Rydberg blockade on a 16-site patch of the honeycomb lattice, at detuning Δ = 3

16 atoms sit on a triangular grid of spacing 1 (dots are empty):
   .   1   .   2   .
 .   .   3   4   .   .
   .   5   .   6   .
 .   .   7   8   .   .
   9  10   .  11  12
13   .  14  15   .  16
A radius of 2.3 blockades 52 pairs. No such pair may be doubly excited. In units of half the Rabi frequency, H = −Σ σˣᵢ − Δk on the allowed configurations, where k counts excited atoms and Δ = 3. Bound the lowest energy E₀.

Bounds, including those on Hψ/ψ, ⟨k⟩ and the cliques' levels, are rounded outwards (lower ones down, upper ones up) unless marked ≈. Widths come from the printed bounds.

Keeping the blockade only inside the cliques {1,2}, {3…8}, {9,10,13,14}, {11,12,15,16} enlarges the space, which can only lower the energy. Each clique is then a superatom whose drive grows as √size, with lowest level −(3 + √(9 + 4×6))/2 > −4.373, −(3 + √(9 + 4×4))/2 = −4 and −(3 + √(9 + 4×2))/2 > −3.562, so E₀ ≥ −4.373 − 2×4 − 3.562 = −15.935.

Off-diagonal elements are ≤ 0, so E₀ ≥ min Hψ/ψ for any ψ > 0 (Barta). The N(k) configurations with k excitations leave at most F(k) atoms free to be excited. Take ψ = 1ᵏ. Then Hψ/ψ (last column) is lowest for an excited set that leaves the most free:
k | N | such a set | its free atoms | F | −k − 3k − F ≥
0 | 1 | {} | {1…16} | 16 | −16
1 | 16 | {13} | {1…8,11,12,15,16} | 12 | −16
2 | 68 | {13,16} | {1…8} | 8 | −16
3 | 88 | {1,6,16} | {9,10,13,14} | 4 | −16
4 | 20 | {1,6,9,15} | {} | 0 | −16
So this ψ gives E₀ ≥ −16.00. From above, ψ = 2.3ᵏ weights the rows by N×5.29ᵏ ≈ 1, 84.6, 1903, 13,027, 15,662. The unrounded weights give ⟨k⟩ ≥ 3.4428, so E₀ ≤ −(3 + 2/2.3)⟨k⟩ ≤ −13.32.

Now let ψ be any function of k. Barta gives E₀ ≥ −16 if every ratio r(k) = ψ(k+1)/ψ(k) has F(k)r(k) ≤ 16 − 3k − k/r(k−1). Rounding each down:
  r(0) = 16/16 → 1
  r(1) = (16 − 3 − 1/1)/12 → 1
  r(2) = (16 − 6 − 2/1)/8 → 1
  r(3) = (16 − 9 − 3/1)/4 → 1
and finally 16 − 12 − 4/1 ≈ 0 ≥ 0. This is a tridiagonal eigenproblem with squared off-diagonals (k+1)F(k) = 16, 24, 24, 16. Rayleigh's upper bound replaces F(k) by its mean (k+1)N(k+1)/N(k), giving 16, 2²×68/16 ≈ 17.0, 3²×88/68 ≈ 11.6, 4²×20/88 ≈ 3.64.

Or each excited atom brings its own factor:
atoms | neighbours | factor | true occupation ≈
13, 16 | 13: {9,10,14} | 1.18 | 0.66
1, 2 | 1: {2,3,4,5} | 1.48 | 0.43
9, 12 | 9: {5,7,10,13,14} | 1.18 | 0.11
3, 4 | 3: {1,2,4…8} | 0.22 | 0.002
14, 15 | 14: {7…11,13,15} | 0.84 | 0.06
5, 6 | 5: {1,3,4,6…10} | 1.21 | 0.24
10, 11 | 10: {5,7,8,9,11,13,14,15} | 0.84 | 0.03
7, 8 | 7: {3,4,5,6,8,9,10,11,14,15} | 0.85 | 0.17
Of the 193 configurations, none is worse than the first of these three:
  {3} excited, {9…16} free: −3 − 1/0.22 − 4×1.18 − 4×0.84 ≥ −15.626
  none excited, all free: −2×1.48 − 2×0.22 − 2×1.21 − 2×0.85 − 4×1.18 − 4×0.84 ≥ −15.600
  {3,13,15} excited, none free: −9 − 1/0.22 − 1/1.18 − 1/0.84 ≥ −15.584
So E₀ ≥ −15.626, against −16.00 with one factor.

Barta's and Rayleigh's bounds, each optimized separately, with parameters counted after symmetry and widths relative to the 2.2665 that driving provably gains below −12:
  ψ(k), from the two tridiagonal eigenvalues (4 parameters): [−16.0000, −13.4923], 111%
  a factor per excited atom (8 parameters): [−15.5541, −14.1107], 64%
  × a function of k (11 parameters): [−15.3057, −14.1266], 52%
  × a factor per free atom (18 parameters): [−14.5142, −14.2425], 12%
  × pair factors at distance 2 in the blockade graph (34 parameters): [−14.4588, −14.2479], 9.3%
  eigenvector (all 193 configurations): [−14.2666, −14.2665]

With 34 parameters, the ψ found by minimizing ⟨H⟩ has min Hψ/ψ ≈ −17.02, while Barta's best ψ has ⟨H⟩ ≈ −14.21.

Eigenvectors also give E₀ ≥ −13.4265 at Δ = 2.75 and −15.1256 at 3.25. By concavity in Δ, the ground state's ⟨k⟩ lies between 4(14.2665 − 13.4265) = 3.36 and 4(15.1256 − 14.2665) = 3.4364. So a measurement finds one of the 20 maximum independent sets with probability ≥ ⟨k⟩ − 3 ≥ 0.36 (numerically 0.53).